The form factor and mean inverse square radius of a valence electron in Hellmann's pseudopotential, for l = 1

One particle moves in the 3D continuum with H = −½∇² + V, where V = −1/r + 2 exp(−4r)/r. Its lowest state with angular momentum l = 1 is ψ, with energy E₀. Enclose the form factor F = ⟨sin(qr)/(qr)⟩ at q = 1/3 and the mean inverse square radius ⟨1/r²⟩, using trial functions that are r exp(−κr) times a polynomial of n terms. Bounds are rounded outwards. Widths are taken from the printed bounds; other table entries, intermediate steps and diagnostics use unrounded values.

The bound τ is rounded up, except where it multiplies another number. The table's energies E and the margin after “within” are rounded up too.

The core term is positive, so V ≥ −1/r, and the second l = 1 level is at least that Coulomb problem's, β = −1/18.

Take the radial trial function φ = (1 + r/5)g, with g = r exp(−3r/5). Averages over the density g²r² are [rᵏ exp(−μr)] = (324/3125)(k + 4)!/(6/5 + μ)^(k + 5). Hφ = hg, with h = −1/(5r) − 1/50 − 9r/250 + (2/r + 2/5) exp(−4r). The squared norm is 1 + 5/3 + 5/6 = 7/2, while [(1 + r/5)h] = −3/50 − 3/50 − 1/6 − 3/20 + 243/142805 + 972/1856465 + 243/4826809 ≈ −0.434391 and [h²] ≈ 0.0547033. So E ≈ −0.12411, which before rounding leaves the variance σ² ≈ 0.00022580. By Temple and Eckart, φ's angle to ψ has tan θ ≤ τ = σ/(β − E) = 0.015027/0.068556 ≈ 0.2192.

Expanding ⟨ψ|A|φ⟩ about either state shows that their means differ by at most τ(Δ + Δ_ψ), where Δ and Δ_ψ are the standard deviations of A in φ and ψ. For A = sin(r/3)/(r/3), φ has ⟨A⟩ ≈ 0.5881 and ⟨A²⟩ ≈ 0.41628, so Δ = 0.2654. The gap limits ψ's spread: Aψ's excited part has the energy ½⟨A′²⟩, so Δ_ψ² ≤ ⟨A′²⟩/(2(β − E)) ≤ 0.4502², as |A′| ≤ 1/6. So ⟨A⟩ ≤ 0.5881 + 0.2192×(0.2654 + 0.4502) ≈ 0.7450, and likewise ⟨A⟩ ≥ 0.431.

For A = 1/r², Hardy's inequality for l = 1 gives A ≤ 8T/9. For l = 1, the kinetic energy T obeys T/2 − 1/r ≥ −1/4, so T ≤ 2(H + 1/4). The error δ = φ − ψ cos θ has ‖δ‖² ≤ τ²/(1 + τ²) = 0.04584 and, by Temple, ⟨δ|H − E₀|δ⟩ = E − E₀ ≤ σ²/(β − E) = 0.003294. So ⟨δ|T|δ⟩ ≤ 2(0.00329 + 0.0458×0.1259) ≈ 0.0182. In φ, ⟨A⟩ = 2/25 = 0.08, and since √⟨A⟩ is a norm, cos θ √⟨A⟩ in ψ is within 0.127 of 0.2828. That gives [0.024, 0.176].

Each row takes the round κ with the least τ, in a range set by a numerical estimate of ⟨r⟩, with round coefficients up to n = 2 and Ritz vectors beyond, all evaluated in exact rationals. The times leave out the search:
n | κ | ms | E | σ | τ | F in φ | in ψ | ⟨1/r²⟩ in φ | in ψ
1 | 1/2 | 0.2 | −0.124200 | 0.0214 | 0.312 | 0.5832 | [0.357, 0.810] | 0.08333 | [0.012, 0.239]
2 | 3/5 | 0.9 | −0.124111 | 0.0150 | 0.220 | 0.5881 | [0.431, 0.745] | 0.08000 | [0.024, 0.176]
3 | no smaller τ found | – | – | – | – | – | – | – | –
4 | 4/5 | 6 | −0.124176 | 0.00787 | 0.115 | 0.5837 | [0.501, 0.667] | 0.08115 | [0.047, 0.126]
6 | 4/5 | 6 | −0.124265 | 0.00667 | 0.0971 | 0.5780 | [0.507, 0.649] | 0.08059 | [0.051, 0.118]
8 | 1 | 8 | −0.124265 | 0.00110 | 0.0160 | 0.5782 | [0.566, 0.590] | 0.08060 | [0.0753, 0.0861]
12 | 1 | 15 | −0.124267 | 0.000170 | 0.00249 | 0.5780 | [0.5762, 0.5799] | 0.08058 | [0.0797, 0.0815]

The last intervals are 0.64% and 2.2% of their middles wide. Finite differences (uncertified) give F = 0.5780 and ⟨1/r²⟩ = 0.08058, and the rest of the spectrum from −0.0553, so β keeps 99.6% of the gap. The worked φ's true tan θ is 0.033, against 0.22. For F, the true Δ_ψ is 0.277, against the last row's bound of 0.450.